How many s, p, d, f and g electrons does U¹⁵⁺ have?

The uranium ion U¹⁵⁺ has 77 electrons and a fixed nucleus, with H = Σᵢ(−½∇ᵢ² − 92/rᵢ) + W (continuum, nonrelativistic, atomic units), where W sums 1/rᵢⱼ over 2926 pairs. Let n count the electrons with orbital angular momentum l. Bound ⟨n⟩ in an exact ground state, of energy E.

Bounds are rounded outwards (lower ones down, upper ones up). The gap and percentages come from the printed numbers.

The Hartree–Fock determinant [Xe] 4f¹⁴ 5d⁹ ²D gives E ≤ −25603. So for any number t, a lower bound L on H + tn gives, in the ground state, t⟨n⟩ ≥ L − E ≥ L + 25603. Smearing the 77 electrons to Gaussians of width s lowers their repulsion, and their difference from a screening charge (charges q shaped like exp(−r²/a²)) has a positive Coulomb energy. Dropping that square gives Onsager's inequality W ≥ Σᵢu(rᵢ) − D, with u(r) = maxₛ[Σq erf(r/√(a² + s²))/r − 1/(√(2π)s)] and D = ΣΣqq′/√(π(a² + a′²)). That leaves independent electrons, whose lowest levels we add up. At t = 0, (q, a) = (3.4, 0.022), (13.8, 0.078), (33.6, 0.24), (25.9, 0.6) gives D ≤ 9119.35 (the unrounded sum of self-energies near 210, 974, 1877, 446 and cross terms near 653, 535, 165, 2073, 667, 1520). At a few radii, with one term for each Gaussian and the smeared electron's self-energy last, adding the terms as rounded:

r | best s | u(r) | screened charge 92 − ru
0.01 | 0.012 | 145 + 196 + 158 + 49 − 33 = 515 | 86.9
0.03 | 0.017 | 99 + 186 + 157 + 49 − 23 = 468 | 78.0
0.1 | 0.036 | 34.0 + 124.2 + 147.8 + 48.2 − 11.1 = 343.1 | 57.7
0.3 | 0.083 | 11.3 + 46.0 + 101.4 + 44.6 − 4.8 = 198.5 | 32.5
1 | 0.32 | 3.40 + 13.80 + 33.59 + 24.93 − 1.25 = 74.47 | 17.5

Lower bounds on the filled levels of −½∇² − 92/r + u are 1s² −3732.44, 2s² −660.85, 2p⁶ −641.49, 3s² −176.14, 3p⁶ −166.31, 3d¹⁰ −147.45, 4s² −52.67, 4p⁶ −48.03, 4d¹⁰ −39.23, 4f¹⁴ −27.06, 5s² −19.21, 5p⁶ −17.33, 5d⁹ −13.94, so E ≥ −16892.68 − 9119.35 ≥ −26013. That gap, 410 or 1.6% of the upper bound's size, gets divided by t, so t can't be small, while a large t distorts the atom.

The term tn shifts every level of one l by t, so t > 0 bounds the count from below and t < 0 from above. Each time the screening is refitted and the levels are refilled. An l that the determinant leaves empty is only lowered. The table has the best t tried from a round series, and, if that gives information, a smaller and a larger one.

l | t | L | count
s | 100 | −25310 | ≥ 2.9
s | 200 | −24770 | ≥ 4.1
s | 500 | −23570 | ≥ 4.0
s | −20 | −26299 | ≤ 34.8
s | −50 | −27058 | ≤ 29.1
s | −100 | −28997 | ≤ 34.0
p | 70 | −24888 | ≥ 10.2
p | 150 | −23928 | ≥ 11.1
p | 300 | −22910 | ≥ 8.9
p | −20 | −26614 | ≤ 50.6
p | −50 | −27796 | ≤ 43.9
p | −100 | −30474 | ≤ 48.8
d | 70 | −24935 | ≥ 9.5
d | 150 | −24135 | ≥ 9.7
d | 300 | −23959 | ≥ 5.4
d | −20 | −26670 | ≤ 53.4
d | −50 | −28000 | ≤ 48.0
d | −100 | −30761 | ≤ 51.6
f | 5000 | −25659 | ≥ −0.1 (no information)
f | −20 | −26514 | ≤ 45.6
f | −50 | −27536 | ≤ 38.7
f | −100 | −29886 | ≤ 42.9
g | −15 | −26093 | ≤ 32.7
g | −30 | −26357 | ≤ 25.2
g | −70 | −27666 | ≤ 29.5

With the s levels lowered by 50, (q, a) = (4.3, 0.025), (17, 0.093), (36.2, 0.29), (16.5, 2.9) gives D ≤ 7482.98 and, per electron, the lower bounds 1s² −3811.15, 2s² −738.50, 2p⁶ −669.14, 3s² −252.57, 3p⁶ −192.77, 3d¹⁰ −174.13, 4s² −125.79, 5s² −86.64, 4p⁶ −71.18, 6s² −70.65, 4d¹⁰ −62.58, 7s² −62.55, 8s² −58.05, 9s² −55.43, 10s² −53.87, 11s² −52.90, 12s² −52.27, 13s² −51.83, 14s² −51.50, 15s² −51.26, 16s² −51.07, 17s² −50.93, 4f⁵ −50.91, so H + tn ≥ −19574.11 − 7482.98 ≥ −27058. Compared with t = 0, the filling has 2 more in 6s, 2 more in 7s, 2 more in 8s, 2 more in 9s, 2 more in 10s, 2 more in 11s, 2 more in 12s, 2 more in 13s, 2 more in 14s, 2 more in 15s, 2 more in 16s and 2 more in 17s, with 9 fewer in 4f, 6 fewer in 5p and 9 fewer in 5d. Hence the s count is ≤ (−27058 + 25603)/(−50) ≤ 29.1.

With the p levels lowered by 50, (q, a) = (4.4, 0.025), (17.4, 0.093), (30.7, 0.29), (22.9, 1.5) gives D ≤ 7337.82 and, per electron, the lower bounds 1s² −3763.40, 2p⁶ −723.27, 2s² −692.96, 3p⁶ −247.67, 3s² −207.44, 3d¹⁰ −179.20, 4p⁶ −123.31, 5p⁶ −83.17, 4s² −77.87, 6p⁶ −66.84, 4d¹⁰ −64.89, 7p⁶ −59.31, 8p⁶ −55.77, 9p⁶ −53.97, 4f −53.87, so H + tn ≥ −20457.97 − 7337.82 ≥ −27796. Compared with t = 0, the filling has 6 more in 6p, 6 more in 7p, 6 more in 8p and 6 more in 9p, with 13 fewer in 4f, 2 fewer in 5s and 9 fewer in 5d. Hence the p count is ≤ (−27796 + 25603)/(−50) ≤ 43.9.

With the f levels lowered by 50, (q, a) = (4.4, 0.025), (15.8, 0.095), (29.9, 0.25), (26.2, 0.9) gives D ≤ 8077.76 and, per electron, the lower bounds 1s² −3755.17, 2s² −681.50, 2p⁶ −662.54, 3s² −193.41, 3p⁶ −183.70, 3d¹⁰ −165.32, 4f¹⁴ −91.61, 4s² −66.67, 5f¹⁴ −66.16, 4p⁶ −62.08, 6f¹³ −57.84, so H + tn ≥ −19457.32 − 8077.76 ≥ −27536. Compared with t = 0, the filling has 14 more in 5f and 13 more in 6f, with 10 fewer in 4d, 2 fewer in 5s, 6 fewer in 5p and 9 fewer in 5d. Hence the f count is ≤ (−27536 + 25603)/(−50) ≤ 38.7.

Taking the best rows, and that each count lies between 0 and 77:

l | determinant | certified
s | 2 + 2 + 2 + 2 + 2 | 4.1 to 29.1
p | 6 + 6 + 6 + 6 | 11.1 to 43.9
d | 10 + 10 + 9 | 9.7 to 48.0
f | 14 | 0.0 to 38.7
g | 0 | 0.0 to 25.2

The lower bounds account for 24.9 of the 77 electrons, or 32%. The table shows a positive mean count for s, p and d, and leaves that open for f and g.